The first gap of the optical superlattice −0.6 cos 2x + 1.5 cos 6x

An atom on the infinite line has H = −d²/dx² + V with V = −0.6 cos 2x + 1.5 cos 6x, of period π, in recoil units. Bound the gap between bands 1 and 2.

Bounds are rounded outwards (lower ones down, upper ones up). Percentages, and bounds on the gap for this V, come from the printed numbers.

V is even, so by Floquet theory gap n lies between the levels aₙ and bₙ that grow out of cos nx and sin nx. Here they are a₁ and b₁, of antiperiod π. Subdividing the period proves V ≥ v = −1.81, against −2.1 from the amplitudes alone.

a₁ is the lowest level among cos x, cos 3x, cos 5x, …, where
V cos x = −0.3 cos x − 0.3 cos 3x + 0.75 cos 5x + 0.75 cos 7x
V cos 3x = −0.3 cos x + 0.75 cos 3x − 0.3 cos 5x + 0.75 cos 9x
V cos 5x = 0.75 cos x − 0.3 cos 3x − 0.3 cos 7x + 0.75 cos 11x
Twice the mean of f(H − E)g, for f and g up to cos 5x, is the matrix

  [0.7 − E, −0.3, 0.75]
  [−0.3, 9.75 − E, −0.3]
  [0.75, −0.3, 25 − E]

At E = 0.668 its pivots in Gaussian elimination (exact in sign) are 0.0320, 6.27 and −0.473. As one is negative, min–max gives a₁ < 0.668. On the omitted waves H − E ≥ q² + v − E, where q ≥ 7 is the wave number. So the Schur complement is at least the matrix minus Σ uuᵀ/(q² + v − E), with u each wave's column of couplings. For the lower bound take E = 0.655:

omitted | u | denominator
cos 7x | (0.75, 0, −0.3) | 49 − 1.81 − 0.655 = 46.535
cos 9x | (0, 0.75, 0) | 81 − 1.81 − 0.655 = 78.535
cos 11x | (0, 0, 0.75) | 121 − 1.81 − 0.655 = 118.535

The entries that change are
(1, 1): 0.045 − 0.5625/46.535 ≈ 0.0329123
(1, 3): 0.75 + 0.225/46.535 ≈ 0.7548351
(2, 2): 9.095 − 0.5625/78.535 ≈ 9.0878376
(3, 3): 24.345 − 0.09/46.535 − 0.5625/118.535 ≈ 24.3383205

The pivots become 0.0329, 6.35 and 0.211. As none is negative, a₁ ≥ 0.655.

b₁ is the lowest level among sin x, sin 3x, sin 5x, …, where
V sin x = 0.3 sin x − 0.3 sin 3x − 0.75 sin 5x + 0.75 sin 7x
V sin 3x = −0.3 sin x − 0.75 sin 3x − 0.3 sin 5x + 0.75 sin 9x
V sin 5x = −0.75 sin x − 0.3 sin 3x − 0.3 sin 7x + 0.75 sin 11x
Up to sin 5x the matrix is

  [1.3 − E, −0.3, −0.75]
  [−0.3, 8.25 − E, −0.3]
  [−0.75, −0.3, 25 − E]

At E = 1.263 its pivots are 0.0370, 4.55 and −0.406. As one is negative, b₁ < 1.263. For the lower bound take E = 1.25:

omitted | u | denominator
sin 7x | (0.75, 0, −0.3) | 49 − 1.81 − 1.25 = 45.94
sin 9x | (0, 0.75, 0) | 81 − 1.81 − 1.25 = 77.94
sin 11x | (0, 0, 0.75) | 121 − 1.81 − 1.25 = 117.94

The entries that change are
(1, 1): 0.05 − 0.5625/45.94 ≈ 0.037756
(1, 3): −0.75 + 0.225/45.94 ≈ −0.745102
(2, 2): 7 − 0.5625/77.94 ≈ 6.992783
(3, 3): 23.75 − 0.09/45.94 − 0.5625/117.94 ≈ 23.743272

The pivots become 0.0378, 4.61 and 0.644. As none is negative, b₁ ≥ 1.25.

So 0.582 ≤ b₁ − a₁ ≤ 0.608. With other numbers of waves in each sector:

waves | a₁ | b₁ | uncertainty/gap | time
1 | [0.649, 0.701] | [1.246, 1.301] | 18% | 2 ms
2 | [0.653, 0.691] | [1.248, 1.288] | 13% | 2 ms
3 | [0.655, 0.668] | [1.250, 1.263] | 4.4% | 2 ms
4 | [0.655657, 0.655674] | [1.251118, 1.251143] | 0.0071% | 2 ms
5 | [0.6556578, 0.6556631] | [1.2511189, 1.2511248] | 0.0019% | 2 ms
6 | [0.65565789, 0.65565874] | [1.25111906, 1.25111988] | 0.00028% | 2 ms

The gap therefore lies in [0.59546032, 0.59546199].

A band's Wannier function is centred on x = 0 if its two edges have the same parity, and on π/2 otherwise (Kohn, Zak). Certified with up to 24 waves, and rounded outwards:

band | bottom | top | centre
1 | a₀ ≥ −0.08 | a₁ ≤ 0.66 | 0
2 | b₁ ≥ 1.25 | b₂ ≤ 3.90 | 0
3 | a₂ ≥ 4.01 | b₃ ≤ 8.26 | π/2

Changing one amplitude:

amplitude of cos 6x | a₁ − b₁
−1.5 | [−0.603, −0.602]
0 | [−0.600, −0.599]
0.75 | [−0.598, −0.597]
1.5 | [−0.596, −0.595]
3 | [−0.592, −0.591]
4.5 | [−0.587, −0.586]